A one-dimensional cluster A₂B₂C with contact forces

The real line holds two bosons A of mass 2, two bosons B of mass 1 and a fixed centre C. H = Σpᵢ²/2mᵢ + Σgᵢⱼδ(xᵢ − xⱼ) over ten pairs (ħ = 1), where g(AA) = −4, g(AB) = −1, g(AC) = −1, g(BB) = 1 and g(BC) = −1. Is A₂B₂C stable, and where is the bottom E of its spectrum?

Decimal bounds, including those on the margin of stability, are rounded outwards (lower ones down, upper ones up). Percentages come from the printed bounds.

A pair of reduced mass μ has the cusp exp(−κ|x|), with κ = −μg: κ(AA) = 4 × 1 = 4, κ(AB) = 1 × 2/3 = 2/3, κ(AC) = 1 × 2 = 2, κ(BB) = −1 × 1/2 = −1/2 and κ(BC) = 1 × 1 = 1. So A₂ is bound at −½ × 4 × 4 = −8, AB is bound at −½ × 2/3 × 1 = −1/3, AC is bound at −½ × 2 × 1 = −1 and BC is bound at −½ × 1 × 1 = −1/2.

Share each particle's kinetic energy equally among its attractive pairs (four for A, three for B), which then have reduced masses μ(AA) = 4, μ(AB) = 24/11, μ(AC) = 8 and μ(BC) = 3. Dropping the BB repulsion leaves E ≥ −Σμg²/2 = −521/11 ≥ −47.3637.

Barta: E is at least the least Hψ/ψ of any positive ψ. The product ψ of the ten cusps cancels every δ, and decays in each gap at the rate a = Σκ of the pairs spanning it. With vᵢ = −∂ᵢ ln ψ/mᵢ, the 16 orderings up to reflection have
ordering | a | v | Hψ/ψ = −Σ½mv² | probability, rounded to sum to 1
AABBC | 22/3, 20/3, 35/6, 6 | −11/3, 1/3, 5/6, −1/6, 0 | −167/12 | 0.0225
AABCB | 22/3, 20/3, 35/6, 11/6 | −11/3, 1/3, 5/6, 0, 11/6 | −187/12 | 0.0738
AACBB | 22/3, 20/3, 14/3, 11/6 | −11/3, 1/3, 0, 17/6, 11/6 | −77/4 | 0.0922
ABABC | 22/3, 47/6, 35/6, 6 | −11/3, −1/2, 1, −1/6, 0 | −175/12 | 0.0192
ABACB | 22/3, 47/6, 35/6, 11/6 | −11/3, −1/2, 1, 0, 11/6 | −65/4 | 0.0628
ABBAC | 22/3, 47/6, 28/3, 6 | −11/3, −1/2, −3/2, 5/3, 0 | −629/36 | 0.0120
ABBCA | 22/3, 47/6, 28/3, 22/3 | −11/3, −1/2, −3/2, 0, 11/3 | −1013/36 | 0.0098
ABCAB | 22/3, 47/6, 47/6, 11/6 | −11/3, −1/2, 0, 3, 11/6 | −97/4 | 0.0468
ABCBA | 22/3, 47/6, 47/6, 22/3 | −11/3, −1/2, 0, 1/2, 11/3 | −977/36 | 0.0058
ACABB | 22/3, 28/3, 14/3, 11/6 | −11/3, 0, 7/3, 17/6, 11/6 | −295/12 | 0.0659
ACBAB | 22/3, 28/3, 47/6, 11/6 | −11/3, 0, 3/2, 3, 11/6 | −101/4 | 0.0392
BAABC | 11/6, 47/6, 35/6, 6 | −11/6, −3, 1, −1/6, 0 | −421/36 | 0.0768
BAACB | 11/6, 47/6, 35/6, 11/6 | −11/6, −3, 1, 0, 11/6 | −481/36 | 0.2512
BABAC | 11/6, 47/6, 28/3, 6 | −11/6, −3, −3/2, 5/3, 0 | −175/12 | 0.0480
BACAB | 11/6, 47/6, 47/6, 11/6 | −11/6, −3, 0, 3, 11/6 | −769/36 | 0.0935
BBAAC | 11/6, 14/3, 28/3, 6 | −11/6, −17/6, −7/3, 5/3, 0 | −167/12 | 0.0805
The least value, in ABBCA, proves E ≥ −1013/36 ≥ −28.1389. The probabilities go as 1/Πa, halved for ABCBA and BACAB with no separate mirror image, and averaging with their unrounded values gives E ≤ −16.9990.

The v need not be a gradient. Squaring ∂ᵢ + mᵢvᵢ proves E ≥ −max Σ½mv² whenever the separation speeds of two neighbours, before and after their exchange, add up to at least −2g: 8 for AA, 2 for AB, 2 for AC, −2 for BB and 2 for BC. The centre C keeps v = 0. The optimum rounds to this, with v reversed and negated in mirror images.
ordering | v | Σ½mv²
AABBC | −4.19, −0.19, 0.62, −0.38, 0 | 17.8566
AABCB | −4.06, −0.06, 0.41, 0, 1.62 | 17.88345
AACBB | −3.73, 0.27, 0, 2.41, 1.41 | 17.8839
ABABC | −4.16, −1.04, 0.15, −0.2, 0 | 17.8889
ABACB | −3.93, −1.14, 0.39, 0, 1.8 | 17.8668
ABBAC | −3.94, −0.82, −1.82, 0.53, 0 | 17.7969
ABBCA | −3.21, −0.46, −1.46, 0, 2.53 | 17.8766
ABCAB | −3.14, −0.83, 0, 2.39, 1.97 | 17.8566
ABCBA | −2.96, −0.54, 0, 0.54, 2.96 | 17.8148
ACABB | −2.81, 0, 2.27, 2.63, 1.63 | 17.8359
ACBAB | −2.68, 0, 1.17, 2.81, 2.06 | 17.88475
BAABC | −2.65, −3.77, 0.23, 0.02, 0 | 17.77725
BAACB | −2.67, −3.46, 0.54, 0, 2.02 | 17.86785
BABAC | −2.5, −3.62, −1.53, 0.68, 0 | 17.86225
BACAB | −2.23, −2.54, 0, 2.54, 2.23 | 17.8761
BBAAC | −2.1, −3.1, −3.19, 0.81, 0 | 17.8422
In BAACB, for instance, BA has −0.79 + 2.79 = 2 with ABACB, AA has 2 × 4 = 8, AC has −0.54 + 2.54 = 2 with BACAB and CB has 2.02 − 0.02 = 2 with BAABC. Hence E ≥ −17.8889.

For an upper bound, let the rate in a gap depend freely on the two groups that it separates: a = 7.1 for A–AB₂C, 2 for B–A₂BC, 7.7 for C–A₂B₂, 7.2 for A₂–B₂C, 8.1 for AB–ABC, 9.6 for AC–AB₂, 4.6 for B₂–A₂C and 7.2 for BC–A₂B.
ordering | probability, rounded to sum to 1 | v | Σ½mv² | contacts Σga
AABBC | 0.0184 | −3.55, −0.05, 0, −0.5, 0 | 12.73 | −28.4 − 7.2 + 7.2 − 7.7 = −36.1
AABCB | 0.0708 | −3.55, −0.05, 0, 0, 2 | 14.61 | −28.4 − 7.2 − 7.2 − 2 = −44.8
AACBB | 0.1108 | −3.55, −0.05, 0, 2.6, 2 | 17.99 | −28.4 − 7.2 − 4.6 + 2 = −38.2
ABABC | 0.0164 | −3.55, −1, 0.45, −0.5, 0 | 13.43 | −7.1 − 8.1 − 7.2 − 7.7 = −30.1
ABACB | 0.0629 | −3.55, −1, 0.45, 0, 2 | 15.31 | −7.1 − 8.1 − 7.2 − 2 = −24.4
ABBAC | 0.0123 | −3.55, −1, −1.5, 0.95, 0 | 15.13 | −7.1 + 8.1 − 9.6 − 7.7 = −16.3
ABBCA | 0.0133 | −3.55, −1, −1.5, 0, 3.55 | 26.83 | −7.1 + 8.1 − 9.6 − 7.1 = −15.7
ABCAB | 0.0560 | −3.55, −1, 0, 3.05, 2 | 24.41 | −7.1 − 8.1 − 8.1 − 2 = −25.3
ABCBA | 0.0079 | −3.55, −1, 0, 1, 3.55 | 26.21 | −7.1 − 8.1 − 8.1 − 7.1 = −30.4
ACABB | 0.0831 | −3.55, 0, 2.5, 2.6, 2 | 24.23 | −7.1 − 9.6 − 4.6 + 2 = −19.3
ACBAB | 0.0472 | −3.55, 0, 1.5, 3.05, 2 | 25.03 | −7.1 − 9.6 − 8.1 − 2 = −26.8
BAABC | 0.0580 | −2, −3.05, 0.45, −0.5, 0 | 11.63 | −2 − 32.4 − 7.2 − 7.7 = −49.3
BAACB | 0.2234 | −2, −3.05, 0.45, 0, 2 | 13.51 | −2 − 32.4 − 7.2 − 2 = −43.6
BABAC | 0.0435 | −2, −3.05, −1.5, 0.95, 0 | 13.33 | −2 − 8.1 − 9.6 − 7.7 = −27.4
BACAB | 0.0993 | −2, −3.05, 0, 3.05, 2 | 22.61 | −2 − 8.1 − 8.1 − 2 = −20.2
BBAAC | 0.0767 | −2, −2.6, −2.5, 0.95, 0 | 12.53 | 2 − 4.6 − 38.4 − 7.7 = −48.7
The unrounded entries give E ≤ −17.3328, and sums of 3, 8 and 24 such functions, with identical particles told apart and then symmetrized, give −17.4406, −17.5335 and −17.5846 (2.3 s).

Against E ≤ −17.5846, relative gaps are 169% for shared kinetic energy, 60% for Barta and 1.6% for the unrounded v, whose bound is −17.8624 (20 ms). Dropping the BB repulsion lowers that to −18.855. Uncertified, the optimum's multipliers (and the trial state) give probability 0.182 (0.206) to BAACB, 0.139 (0.121) to AACBB and 0.106 (0.102) to BACAB, the trial state's three likeliest orderings, while ⟨δ⟩ is 4.53 (4.48) for AA, 1.67 (1.63) for AB, 4.05 (3.93) for AC, 0.83 (0.88) for BB and 1.82 (1.81) for BC.

The same bound on the fragments gives thresholds of at least −15.6575 for B + A₂BC, at least −12.5000 for B₂ + A₂C, at least −10.1767 for C + A₂B₂, at least −9.8509 for BC + A₂B, at least −8.6945 for A₂ + B₂C, at least −3.2743 for A + AB₂C, at least −2.7613 for AB + ABC and at least −1.5359 for AC + AB₂. So A₂B₂C is stable, by at least 1.9271, or about 11% of |E|.